Consistent marginals for a spin-½ chain of period two with ZIZ, ZXX, ZZZ and Z terms

Each cell n ∈ ℤ has two spins ½, with Pauli matrices (Xₙ, Yₙ, Zₙ) and (X′ₙ, Y′ₙ, Z′ₙ), and

H = Σₙ [−Z′ₙZ′ₙ₊₁ + 0.5 Z′ₙXₙ₊₁X′ₙ₊₁ + 0.25 Z′ₙZₙ₊₁Z′ₙ₊₁ + Z′ₙ].

Bound the ground-state energy per cell, e, by requiring a cluster's density matrix to look translation invariant.

Gaps and percentages come from the printed, rounded numbers.

On the consecutive sites 1, 1′, 2, 2′ (written 1…2′), sharing each term equally among its copies gives

K = −Z′₁Z′₂ + (1/2) (Z′₁X₂X′₂ + Z′₁ + Z′₂) + (1/4) Z′₁Z₂Z′₂,

whose translates add up to H. The sectors of K begin at −(3 + 2√10)/4 ≈ −2.33114 for even parity of the number of steps down from all spins up and −(3 + 2√10)/4 ≈ −2.33114 for odd. So e ≥ −2.33114 (bounds are verified and rounded outwards). Averaged over translations, the true state has the same reduced density matrix (marginal) on sites 1, 1′ and on 2, 2′, and minimizing ⟨K⟩ under that condition raises the bound to −2.28859. To see what matters, each row below requires one more operator to have the same mean on all its copies in the cluster. Each was picked for its gain and simplicity, from up to 13 tried at that step.

operator | copies' means in the previous optimal density matrix | e ≥ | part of the full gain so far
Z′ₙ | −1.000, −0.949 | −2.29194 | 92%
XₙX′ₙ | 0.00, 0.16 | −2.28859 | 100%

The multipliers of these conditions add terms that cancel between translates. Rounded, they give the certificate

K′ = −Z′₁Z′₂ + 0.5 Z′₁X₂X′₂ + 0.25 Z′₁Z₂Z′₂ + 0.25 Z′₁ + 0.75 Z′₂ − 0.25 X₁X′₁ + 0.25 X₂X′₂.

The sectors of K′ begin at −2.28906 for even parity and −2.28906 for odd. The lowest is a root of 256λ⁴ − 1120λ² + 640λ + 305. So e ≥ −2.28906. The last row's −2.28859 uses the multipliers before rounding, in a separate certificate.

On sites 1′…3′, equal shares give −2.30736, and equal marginals on 1′, 2, 2′ and on 2′, 3, 3′ give −2.287807.

operator | copies' means in the previous optimal density matrix | e ≥ | part of the full gain so far
Z′ₙZ′ₙ₊₁ | 0.986, 0.945 | −2.28965 | 91%
Z′ₙZₙ₊₁Z′ₙ₊₁ | −1.000, −0.986 | −2.28802 | 99%

Rounded, the multipliers of these conditions give

K″ = 0.25 Z′₁Z′₂ − 1.25 Z′₂Z′₃ + 0.25 Z′₁X₂X′₂ + 0.25 Z′₂X₃X′₃ + 0.25 Z′₂Z₃Z′₃ + 0.25 Z′₁ + 0.5 Z′₂ + 0.25 Z′₃.

The sectors of K″ begin at −2.288241 for even parity and −2.288241 for odd. The lowest is a root of 256λ⁴ + 256λ³ − 928λ² − 176λ + 505. So e ≥ −2.28825. The last row's −2.28802 uses the multipliers before rounding, and the full −2.287807 uses all the conditions, in separate certificates.

Matrix-product states of bond dimension χ give e ≤ −2.287803 (χ = 2 to 32). The best product state found has −2.250000, so the correlation energy is about 0.037803. The table's three lower bounds impose no condition, equal means for the terms of H, and equal marginals. The gap from the third to −2.287803 is given relative to the correlation energy.

best cluster tried of each length | states | no condition | terms of H | marginals | gap | time
1′, 2, 2′ | 8 | −2.33114 | −2.29194 | −2.29194 | 11% | 0.3 s
1…2′ | 16 | −2.33114 | −2.29194 | −2.28859 | 2.1% | 0.02 s
1′…3′ | 32 | −2.30736 | −2.28798 | −2.287807 | 0.011% | 0.03 s

Hence −2.287807 ≤ e ≤ −2.287803. The lower bound comes from the marginals on sites 1′…3′, by a separate certificate that is not printed. On sites 1′…3′, operators outside H close 98% of the gap left at −2.28798.

uncertified mean | optimum on 4 spins | on 5 | trial state
Z′ₙZ′ₙ₊₁ | 0.976 | 0.978 | 0.978
Z′ₙXₙ₊₁X′ₙ₊₁ | −0.155 | −0.149 | −0.149
Z′ₙZₙ₊₁Z′ₙ₊₁ | −0.988 | −0.989 | −0.989
Z′ₙ | −0.988 | −0.989 | −0.989
XₙX′ₙ | 0.150 | 0.149 | 0.149

With coefficient g on O = Z′ₙ, equal marginals within sites 1′…3′ and freshly optimized trial states with χ ≤ 16 give:

g | e ≥ | e ≤ | product state | gap | ⟨O⟩ at the optimum | in the trial state
0.25 | −1.548601 | −1.548590 | −1.500000 | 0.023% | −0.982 | −0.982
0.5 | −1.794391 | −1.794384 | −1.750000 | 0.016% | −0.985 | −0.985
1 | −2.287807 | −2.287803 | −2.250000 | 0.011% | −0.989 | −0.989
1.5 | −2.782903 | −2.782901 | −2.750000 | 0.0061% | −0.991 | −0.991
2 | −3.279114 | −3.279113 | −3.250000 | 0.0034% | −0.993 | −0.993